Casimir bounds for a Heisenberg magnet on a ring of nine sites

Site i has spin sᵢ and spin vector Sᵢ (ħ = 1). Enclose the lowest eigenvalue E₀ of
  H = 5S₁·S₂ + 5S₁·S₉ + 5S₂·S₃ + 4S₃·S₄ + 5S₄·S₅ + 3S₅·S₆ + 4S₆·S₇ + 5S₇·S₈ + 4S₈·S₉, with all spins 1/2

Bounds are rounded outwards (lower ones down, upper ones up). Percentages come from the rounded numbers as printed.

Giving each term its own lowest eigenvalue, E₀ ≥ −30. Larger blocks can do better, and the addition of angular momenta solves some of them.

If the spins of two groups of sites add up to p ≥ q, the scalar product of their spin vectors is at least −q(p + 1). Allowing stars (a site with some of its neighbours), write H as the sum of the left sides in
  2S₁·(S₂ + S₉) ≥ −2·(1/2)·2 = −2
  3S₂·(S₁ + S₃) ≥ −3·(1/2)·2 = −3
  2S₃·(S₂ + S₄) ≥ −2
  2S₄·(S₃ + S₅) ≥ −2
  3S₅·(S₄ + S₆) ≥ −3
  4S₇·(S₆ + S₈) ≥ −4·(1/2)·2 = −4
  S₈·(S₇ + S₉) ≥ −(1/2)·2 = −1
  3S₉·(S₁ + S₈) ≥ −3
The shared terms add up: 2 + 3 = 5 for S₁·S₂, S₁·S₉, S₄·S₅; 3 + 2 = 5 for S₂·S₃; 2 + 2 = 4 for S₃·S₄; 4 + 1 = 5 for S₇·S₈; 1 + 3 = 4 for S₈·S₉. So E₀ ≥ −20.

For an upper bound, take 2a + 3b − 2c − d, where a = (1,2)(4,5)(6,7)(8,9), b = (1,9)(2,3)(4,5)(7,8), c = (1,9)(2,3)(4,5)(6,7), d = (1,2)(3,9)(4,5)(7,8) are products of singlets (↑↓ − ↓↑)/√2, with the free spin up. Between two of them, Sᵢ·Sⱼ is −3/4 or 3/4 times the overlap if their bonds link i to j in an odd or even number of steps, and otherwise 0. So
  ⟨a|H|a⟩ = (3/4)(−5 − 5 − 4 − 4) = −27/2
  ⟨a|b⟩ = 1/8, ⟨a|H|b⟩ = (3/32)(−5 − 5 − 5 − 5 − 4 − 5 − 4) = −99/32
  ⟨a|c⟩ = −1/4, ⟨a|H|c⟩ = (−3/16)(−5 − 5 − 5 − 5 − 4 − 4) = 21/4
  ⟨a|d⟩ = −1/4, ⟨a|H|d⟩ = (−3/16)(−5 − 5 − 4 − 5 − 4) = 69/16
  ⟨b|H|b⟩ = (3/4)(−5 − 5 − 5 − 5) = −15
  ⟨b|c⟩ = −1/2, ⟨b|H|c⟩ = (−3/8)(−5 − 5 − 5 − 4 − 5) = 9
  ⟨b|d⟩ = −1/2, ⟨b|H|d⟩ = (−3/8)(−5 − 5 − 5 − 5 − 5) = 75/8
  ⟨c|H|c⟩ = (3/4)(−5 − 5 − 5 − 4) = −57/4
  ⟨c|d⟩ = 1/4, ⟨c|H|d⟩ = (3/16)(−5 − 5 − 5 − 5 − 4 − 5) = −87/16
  ⟨d|H|d⟩ = (3/4)(−5 − 5 − 5) = −45/4
and ⟨H⟩ = [4·(−27/2) + 12·(−99/32) − 8·(21/4) − 4·(69/16) + 9·(−15) − 12·9 − 6·(75/8) + 4·(−57/4) + 4·(−87/16) − 45/4]/[4 + 12·(1/8) − 8·(−1/4) − 4·(−1/4) + 9 − 12·(−1/2) − 6·(−1/2) + 4 + 4·(1/4) + 1] = −4317/260 ≤ −16.6038.

Hence −20 ≤ E₀ ≤ −16.6038, a gap of 20% of the trial energy's depth below the spectrum's mean (at 0). Numerically (uncertified) E₀ ≈ −17.5263, so the lower bound has 73% of the slack.